Levels of the one-dimensional well sech(x) − 0.5 sech²(x), from integrals of the potential

On the whole line, H = −d²/dx² − g v(x), with v = sech(x) − 0.5 sech²(x). Write its levels as −κ², with κ₁ > κ₂ > …. Bound κ₁ for g = 0.12, 0.4, 0.92, 1.5, 3 and 8, using only integrals of v and its derivatives. Relative errors are in brackets.

Bounds are rounded outwards (lower ones down, upper ones up). Percentages come from the printed numbers.

The Faddeev–Zakharov trace identities say that Σκ = I₁ + m₀, Σκ³ = I₃ − 3m₂, Σκ⁵ = I₅ + 5m₄ and Σκ⁷ = I₇ − 7m₆. The I are the Korteweg–de Vries integrals below, and mₙ = −∫₀^∞ kⁿ ln|t(k)| dk/π, where t is the transmission amplitude. Since |t| ≤ 1, the mₙ are moments of a positive measure, and dropping them gives bounds that alternate in direction.

Here v′ = (sech(x) − 1) sech(x) tanh(x) and v″ = (−1 + 2 tanh²(x) + sech(x) − 3 sech(x) tanh²(x)) sech(x). Over the whole line, and enclosed in interval arithmetic,
∫v = π − 1 ≈ 2.141593
∫v² = 7/3 − π/2 ≈ 0.7625370
∫v³ = 25π/32 − 32/15 ≈ 0.3210359
∫v⁴ = 314/105 − 29π/32 ≈ 0.1434078
∫v′² = 14/15 − π/4 ≈ 0.1479352
∫vv′² = π/4 − 26/35 ≈ 0.04254102
∫v″² = 178/105 − π/2 ≈ 0.1244418

I₁ = (1/4)∫gv ≈ 0.5353982g
I₃ = (3/16)∫g²v² ≈ 0.1429757g²
I₅ = (5/32)∫(g³v³ − g²v′²/2) ≈ 0.05016186g³ − 0.01155744g²
I₇ = (35/256)∫(g⁴v⁴ − 2g³vv′² + g²v″²/5) ≈ 0.01960654g⁴ − 0.01163231g³ + 0.003402705g²

For g ≤ 0.92 there is exactly one level: I₁ > 0 requires one, a wall at x = 0 removes at most one, and a validated node count finds none on either side of it. So κ₁ lies above I₁ and I₅^(1/5) (if I₅ > 0), and below I₃^(1/3) and I₇^(1/7). Cauchy–Schwarz does better: m₂² ≤ m₀m₄ raises the lower bound, and m₄² ≤ m₂m₆ lowers the upper one. Errors are measured from the middle of the node count's interval.
- g = 0.12: the four integrals are about 0.0642478, 0.00205885, −0.0000797474 and 0.0000329639. So κ₁ is above 0.064 (40%), and below 0.128 (21%) and 0.229 (116%). Cauchy–Schwarz leaves 0.080 (25%) to 0.121 (14%), and node counting gives 0.1060 < κ₁ < 0.1061.
- g = 0.4: the four integrals are about 0.214159, 0.0228761, 0.00136117 and 0.000301892. So κ₁ is above 0.214 (22%) and 0.2671 (3.2%), and below 0.2839 (2.9%) and 0.315 (14%). Cauchy–Schwarz leaves 0.2706 (2.0%) to 0.2808 (1.7%), and node counting gives 0.27601 < κ₁ < 0.27602.
- g = 0.92: the four integrals are about 0.4925663, 0.1210146, 0.02927822 and 0.007868097. So κ₁ is above 0.4925 (0.39%) and 0.49352 (0.18%), and below 0.49463 (0.041%) and 0.5006 (1.2%). Cauchy–Schwarz leaves 0.49391 (0.10%) to 0.494483 (0.012%), and node counting gives 0.4944256 < κ₁ < 0.4944257.

With any number of levels, κ₁³ ≤ I₃, κ₁⁷ ≤ I₇ and κ₁² ≥ I₅/I₃. If κ₁³ has to exceed I₃/2, then κ₁⁵ + (I₃ − κ₁³)^(5/3) ≥ I₅ is stronger.
- g = 1.5: the four integrals are about 0.803097, 0.321695, 0.143292 and 0.0676551. So κ₁ is below 0.6852 (0.96%) and 0.6807 (0.30%), and above 0.667 (1.7%) and 0.6775 (0.17%). As I₁ exceeds the best upper bound, there are at least two levels. Node counting gives 0.67868 < κ₁ < 0.67869, and numerically κ ≈ 0.6787 and 0.1865, whose cubes make up 99% of I₃.
- g = 3: the four integrals are about 1.60619, 1.28678, 1.25035 and 1.30468. So κ₁ is below 1.088 (4.9%) and 1.0388 (0.20%), and above 0.985 (5.0%) and 1.03654 (0.015%). As I₁ exceeds the best upper bound, there are at least two levels. Node counting gives 1.036694 < κ₁ < 1.036695, and numerically κ ≈ 1.0367, 0.55649 and 0.024361, whose cubes make up 99.98% of I₃.
- g = 8: the four integrals are about 4.28319, 9.15044, 24.9432 and 74.5704. So κ₁ is below 2.10 (16%) and 1.852 (1.9%), and above 1.65 (9.2%). As I₁ exceeds twice the best upper bound, there are at least three levels. Node counting gives 1.8178 < κ₁ < 1.8179, and numerically κ ≈ 1.81784, 1.36191, 0.834013 and 0.327868, whose cubes make up 99.98% of I₃.